The order of the low levels of Li₂He⁶⁺ (line with spacings R and 3R/2, R = 1 bohr)

Two electrons move in the continuum around fixed nuclei: Li(1), He and Li(2) lie on a line in that order, with spacings R and 3R/2, where R = 1. In atomic units Ĥ = h₁ + h₂ + 1/r₁₂, with h = −∇²/2 − 3/r_Li(1) − 2/r_He − 3/r_Li(2). Energies omit the nuclear repulsion, 6/1 + 6/1.5 + 9/2.5 = 13.6. The point group is C∞v, of whose rotations about the z axis only multiples of 45° are used to sort the states. Levels are numbered 1¹Σ⁺, 2¹Σ⁺, … in each sector. How much of their order can be proved?

Bounds are rounded outwards (lower ones down, upper ones up). Gaps come from the printed numbers.

The states of h below −2.06 are counted by the eigenvalues above 1 of its Birman–Schwinger kernel. Expanding that in 1518 Sturmians, with a bound on the rest, shows that eigenvalue number 18 is at most 0.959, so there are only 17: 7×σ + 4×π + δ. Gaussian orbitals |i⟩ approximate those, and 5×σ + 3×π + δ more allow for correlation. Bounds on their residuals prove h ≥ Σ eᵢ|i⟩⟨i| − 2.06(1 − P), where P projects on all 30. These are the main ones used below, with their radius about the centre of charge, their mean inverse distance from each kind of centre (which shows where they sit) and their e:

orbital | √⟨r²⟩ | ⟨1/r_Li(1)⟩ | ⟨1/r_He⟩ | ⟨1/r_Li(2)⟩ | e
1σ | 1.12 | 2.57 | 1.40 | 0.48 | −7.990
2σ | 1.34 | 0.55 | 0.76 | 2.77 | −7.115
3σ | 1.01 | 1.40 | 1.94 | 0.90 | −5.822
1π | 1.38 | 0.81 | 0.93 | 0.58 | −4.020
4σ | 1.8 | 0.72 | 0.86 | 0.62 | −3.371

Without repulsion a configuration has its bare energy, the sum of its e. A state with an electron outside P is only known to lie above −7.990 − 2.06 = −10.050, a ceiling on every bound from these orbitals. Bazley's projection restores part of the repulsion: by Cauchy–Schwarz, 1/r₁₂ is at least the operator that is (Q r₁₂ Q)⁻¹ on a set Q of configurations and 0 elsewhere, so that replacement lowers every level. Here Q holds all 900 products, and the true Ĥ in the same space gives upper bounds (23 s). Each gap is relative to the level's distance below the one-electron ion at −7.988.

level | leading configuration (uncertified) | its bare energy | lower | upper | gap
1¹Σ⁺ | 1σ 2σ 57% | −7.990 − 7.115 = −15.105 | −14.759 | −14.727 | 0.47%
1³Σ⁺ | 1σ 2σ 99% | −7.990 − 7.115 = −15.105 | −14.627 | −14.620 | 0.11%
2¹Σ⁺ | (1σ)² 54% | −7.990 − 7.990 = −15.980 | −14.383 | −14.305 | 1.2%
2³Σ⁺ | 1σ 3σ 99% | −7.990 − 5.822 = −13.812 | −12.983 | −12.965 | 0.36%
3¹Σ⁺ | (2σ)² 75% | −7.115 − 7.115 = −14.230 | −12.908 | −12.830 | 1.6%
4¹Σ⁺ | 1σ 3σ 90% | −7.990 − 5.822 = −13.812 | −12.521 | −12.393 | 2.9%
3³Σ⁺ | 2σ 3σ 99% | −7.115 − 5.822 = −12.937 | −12.308 | −12.295 | 0.30%
5¹Σ⁺ | 2σ 3σ 77% | −7.115 − 5.822 = −12.937 | −11.966 | −11.854 | 2.9%
1³Π | 1σ 1π 94% | −7.990 − 4.020 = −12.010 | −11.315 | −11.304 | 0.33%
1¹Π | 1σ 1π 89% | −7.990 − 4.020 = −12.010 | −11.252 | −11.230 | 0.68%
4³Σ⁺ | 1σ 4σ 93% | −7.990 − 3.371 = −11.361 | −10.761 | −10.744 | 0.62%

The same calculation puts every other level at −10.715 or above, so exactly 5·1 + 1·2 + 4·3 + 1·6 = 25 states lie lower, counting each level's spin and spatial degeneracy. The proved order is 1¹Σ⁺ < 1³Σ⁺ < 2¹Σ⁺ < 2³Σ⁺ < 3¹Σ⁺ < 4¹Σ⁺ < 3³Σ⁺ < 5¹Σ⁺ < 1³Π < 1¹Π < 4³Σ⁺. Repulsion puts 1³Σ⁺ below 2¹Σ⁺, although 1σ 2σ starts 0.875 above (1σ)².

Separate Temple–Lehmann bounds with correlated Gaussians narrow 1¹Σ⁺ to [−14.72929, −14.72891], 1³Σ⁺ to [−14.6210247, −14.6209436], 2¹Σ⁺ to [−14.31133, −14.31074] and 1³Π to [−11.30734, −11.30535].

Where one configuration makes up at least half of both a triplet and a singlet of the same symmetry, the best of these enclosures test Hund's rule. The means are those of the pure configuration in each spin:

configuration | levels | ⟨r₁₂⟩ | ⟨1/r₁₂⟩ | singlet − triplet | lower level
1σ 2σ | 1³Σ⁺, 1¹Σ⁺ | 2.22, 2.08 | 0.492, 0.628 | [−0.1083464, −0.1078853] | singlet
1σ 3σ | 2³Σ⁺, 4¹Σ⁺ | 1.36, 1.07 | 0.860, 1.45 | [0.444, 0.590] | triplet
2σ 3σ | 3³Σ⁺, 5¹Σ⁺ | 1.82, 1.52 | 0.644, 0.964 | [0.329, 0.454] | triplet
1σ 1π | 1³Π, 1¹Π | 1.57, 1.45 | 0.756, 0.898 | [0.05335, 0.07734] | triplet